Handy–Bessis bounds for the well 0.25 exp(x) − 2 exp(−2x) + 2 exp(−3x)

A particle on the whole line has H = ½p² + V, with V = 0.25 exp(x) − 2 exp(−2x) + 2 exp(−3x) and ħ = m = 1. Bound the lowest level, E₀.

Bounds, including derived ones, are rounded outwards (lower ones down, upper ones up). Widths and widening factors come from the printed numbers.

In z = eˣ the potential is 0.25z − 2z⁻² + 2z⁻³, and a prime is d/dx = z d/dz. The lowest state has no node, so μₜ = ∫zᵗψ dx are the moments of a positive measure. For a test function h, (H − E)h = R with
  R = −0.5h″ + (0.25z − 2z⁻² + 2z⁻³ − E)h.
At E = E₀, ∫Rψ dx = 0. Taking h = zᵗ for any integer t gives
  0.25μₜ₊₁ − [0.5t² + E]μₜ − 2μₜ₋₂ + 2μₜ₋₃ = 0
With μ₀ = 1, in terms of E, μ₁, μ₋₁ and μ₂,
  μ₋₃ = 0.5E + 0.125μ₁ + 0.5Eμ₁ + μ₋₁ − 0.125μ₂
  μ₋₄ = −0.125 + 0.5E + 0.125μ₁ + 0.5Eμ₁ + 1.25μ₋₁ + 0.5Eμ₋₁ − 0.125μ₂
  μ₋₂ = 0.25μ₁ + 0.5Eμ₁ + μ₋₁ − 0.125μ₂
  μ₋₅ = (−2 + 8E + 6μ₁ + 18Eμ₁ + 4E²μ₁ + 34μ₋₁ + 16Eμ₋₁ − 4μ₂ − Eμ₂)/16

Their Hankel matrix must be positive, also when weighted by z. Where that fails, some h has R > 0, which the integral above forbids at E₀. At E = 0.4,
  h = z⁴ + 10000z² − 160000z + 1400000 − 1000000z⁻¹ + 200000z⁻²
  h″ = 16z⁴ + 40000z² − 160000z − 1000000z⁻¹ + 800000z⁻²
  R = 0.25z⁵ − 8.4z⁴ + 2500z³ − 64002z² + 494002z − 830000 + 1290000z⁻¹ − 3600000z⁻² + 4800000z⁻³ − 2400000z⁻⁴ + 400000z⁻⁵
R is positive for z > 0, with minimum 24000 at z ≈ 1.32. As h > 0 too, the local energy E + R/h exceeds E, and E₀ > 0.4 (Barta).
At E = 2.3,
  h = z⁵ − 300z⁴ + 33000z³ − 1500000z² + 31000000z − 225000000 + 217000000z⁻¹ − 76000000z⁻² + 10000000z⁻³
  h″ = 25z⁵ − 4800z⁴ + 297000z³ − 6000000z² + 31000000z + 217000000z⁻¹ − 304000000z⁻² + 90000000z⁻³
  R = 0.25z⁶ − 89.8z⁵ + 11340z⁴ − 599402z³ + 14200602z² − 143116600z + 574816000 − 691600000z⁻¹ + 841300000z⁻² − 952000000z⁻³ + 586000000z⁻⁴ − 172000000z⁻⁵ + 20000000z⁻⁶
R is positive for z > 0, with minimum 2.0×10⁵ at z ≈ 8.25. Here h changes sign at z ≈ 0.501 and 12.1. Kept only where h < 0, so that hR < 0, the test function is a trial state of energy below E, so E₀ < 2.3.
The table has the best bounds found as more moments are used, each with an exactly checked h. Diagonalization guides the search for E. The interval's width is relative to the first excitation energy, E₁ − E₀ ≈ 1.57.

moments | matrix size | E₀ | width | seconds
z⁻² to z² | 3 | ≥ −0.45 | — | 0.02
z⁻³ to z³ | 4 | ≥ 0.12 | — | 0.03
z⁻⁴ to z⁴ | 5 | ≥ 0.12 | — | 0.03
z⁻⁵ to z⁵ | 6 | [0.57, 20.57] | 13 | 0.1
z⁻⁶ to z⁶ | 7 | [0.58, 1.89] | 0.83 | 0.09
z⁻⁷ to z⁷ | 8 | [0.63, 1.49] | 0.55 | 0.09
z⁻⁸ to z⁸ | 9 | [0.85, 1.34] | 0.31 | 0.1
z⁻¹⁰ to z¹⁰ | 11 | [0.934, 0.998] | 0.041 | 0.1
z⁻¹² to z¹² | 13 | [0.945, 0.964] | 0.012 | 0.1
z⁻¹⁴ to z¹⁴ | 15 | [0.9505, 0.9584] | 0.0050 | 0.2
z⁻¹⁶ to z¹⁶ | 17 | [0.9526, 0.9555] | 0.0018 | 0.3

With moments from z⁻¹⁰ to z¹⁰: leaving out the matrix weighted by z widens the interval to [0.930, 1.09], by a factor of 2.5.

Let E* be the lowest level for V = 0.25 exp(x) − exp(−2x) + 2 exp(−3x). With test functions h,
  R = −0.5h″ + (0.25z − z⁻² + 2z⁻³ − E)h
  0.25μₜ₊₁ − [0.5t² + E]μₜ − μₜ₋₂ + 2μₜ₋₃ = 0
  μ₋₃ = (8E + 4Eμ₁ + 4μ₋₁ − μ₂)/16
  μ₋₄ = (−4 + 8E + 4Eμ₁ + 12μ₋₁ + 16Eμ₋₁ − μ₂)/32
  μ₋₂ = 0.25μ₁ + 0.5Eμ₁ + 0.5μ₋₁ − 0.125μ₂
At E = 0.9,
  h = z⁴ − 200z³ + 16000z² − 300000z + 2600000 − 2300000z⁻¹ + 600000z⁻²
  h″ = 16z⁴ − 1800z³ + 64000z² − 300000z − 2300000z⁻¹ + 2400000z⁻²
  R = 0.25z⁵ − 58.9z⁴ + 5080z³ − 121401z² + 1070202z − 2931400 + 3702000z⁻¹ − 4940000z⁻² + 7500000z⁻³ − 5200000z⁻⁴ + 1200000z⁻⁵
R is positive for z > 0, with minimum 17000 at z ≈ 1.78. Also h > 0, so E* > 0.9.
Moments from z⁻¹⁶ to z¹⁶ put E* in [1.2973, 1.3034], and E* − E₀ in [0.3418, 0.3508].